Completing the square for He₂H₃⁶⁺ as a centred trigonal pyramid

Nucleus 1 (charge 2) is at (0,0,0); nuclei 2–4 (charge 1) are at height z = 0, 1.5 from the z axis, at azimuths 0°, 120° and 240°; nucleus 5 (charge 2) is at (0,0,1.5). They are held fixed. An electron in ℝ³, at distances r₁, …, r₅ from them, has H = −½Δ − 2/r₁ − 1/r₂ − 1/r₃ − 1/r₄ − 2/r₅ in atomic units. We bound its ground energy E from below by an inequality that holds point by point.

Bounds are rounded outwards (lower ones down, upper ones up). Gaps, and the percentages of them closed, come from the printed numbers.

For any real vector field F, ‖∇ψ + Fψ‖² ≥ 0 shows that E is at least the infimum of W = V + ½div F − ½|F|², V being H's potential. With unit vectors uᵢ pointing away from the nuclei, div uᵢ = 2/rᵢ. So F = 2u₁ + u₂ + u₃ + u₄ + 2u₅ cancels V exactly, but reaches |F| = 7 far away and proves only E ≥ −24.5.

The point group C₃v makes the sites within {2–4} equivalent. The distances are
site | to 1 | to 2 | to 3 | to 4 | to 5
1 | 0 | 1.5 | 1.5 | 1.5 | 1.5
2 | 1.5 | 0 | 2.60 | 2.60 | 2.12
5 | 1.5 | 2.12 | 2.12 | 2.12 | 0

Keep those cusps but let F = Σ fᵢuᵢ weaken with tᵢ = rᵢ/(rᵢ + 1.5). Then V + ½div F = Σ [(fᵢ − Zᵢ)/rᵢ + ½uᵢ·∇fᵢ], Zᵢ being the charges. Tuning the coefficients, and then searching among round ones nearby, gives
f₁ = 2 − 2.5t₁ − 2.1t₁² + 1.3t₁(t₂+t₃+t₄) + 2.8t₁t₅,
f₂ = 1 − 1.8t₂ − 2t₂² + 0.5t₂t₁ + 0.2t₂(t₃+t₄) + 1.1t₂t₅,
f₅ = 2 − 3.9t₅ − 3.4t₅² + 2.7t₅t₁ + 1.3t₅(t₂+t₃+t₄),
and the others by symmetry. Far away every t is 1, so Σ fᵢ = 4.1 + 3×(−0.8) + 1.3 = 3 and W = −4.5. At some nearer points, in floating point, with W from the two rounded columns before it:
point | all tᵢ | all fᵢ | V + ½div F | ½F² | W
centroid | 0.17 0.50 0.50 0.50 0.44 | 2.06 −0.03 −0.03 −0.03 0.67 | −4.493 | 0.944 | −5.437
midway 1–2 | 0.33 0.33 0.57 0.57 0.53 | 2.06 0.50 −0.15 −0.15 0.48 | −3.657 | 1.302 | −4.959
midway 1–5 | 0.33 0.53 0.53 0.53 0.33 | 1.93 −0.11 −0.11 −0.11 1.31 | −4.668 | 0.110 | −4.778
midway 2–5 | 0.41 0.41 0.59 0.59 0.41 | 1.94 0.28 −0.24 −0.24 1.12 | −3.890 | 1.515 | −5.405
midway 2–3 | 0.33 0.46 0.46 0.60 0.53 | 2.09 0.18 0.18 −0.24 0.52 | −3.464 | 2.269 | −5.733
At a nucleus W stays finite, but can depend on the direction of approach: −5.67 ± 0.10 at 1, −4.63 ± 1.10 at 2 and −5.51 ± 0.13 at 5. The lowest value that a search finds is −5.785, at the distances 0.40, 1.3, 1.9, 1.3, 1.5 from the nuclei. Points prove nothing between them, so interval arithmetic covers space, up to symmetry, with about 30000 boxes, and proves W ≥ −5.79 in all of them and beyond. Hence E ≥ −5.79.

W is concave in the coefficients, so tuning them is a convex problem. The proved floors below come from unrounded coefficients, tuned with a penalty on their size and a margin far away to spare boxes; the last column is the optimum without those, on sample points and uncertified. If ten million boxes give no proof, the penalty is raised, and the table counts only the last try. Gaps are measured from the top of −5.4775 ≤ E ≤ −5.4676, which 16 Sturmian shells give in 1.7 s.
terms in fᵢ | coefficients | E ≥ | gap/(−E) | boxes | time | optimum
tᵢ | 3 | −8.27 | 51% | 3000 | 0.4 s | −8.18
up to tᵢ² | 6 | −7.29 | 33% | 90000 | 0.6 s | −7.23
up to tᵢ⁴ | 12 | −6.11 | 12% | 100000 | 0.7 s | −6.05
up to tᵢ², tᵢtⱼ | 13 | −5.67 | 3.7% | 400000 | 3.2 s | −5.66
up to tᵢ³, tᵢtⱼ | 16 | −5.63 | 3.0% | 1000000 | 7.1 s | −5.62
up to tᵢ⁴, tᵢtⱼ, tᵢ²tⱼ, tᵢtⱼ² | 33 | −5.518 | 0.92% | 8000000 | 43 s | −5.504

From the optimum −7.23, two more powers of tᵢ close 67% of the gap, and the products tᵢtⱼ instead close 89%. Leaving out one product and its symmetric partners lowers the optimum −5.66 to −5.82 for t₁t₅ (1.5 apart), −5.74 for t₁t₂ (1.5 apart), −5.73 for t₂t₃ (2.60 apart) and −5.71 for t₂t₅ (2.12 apart).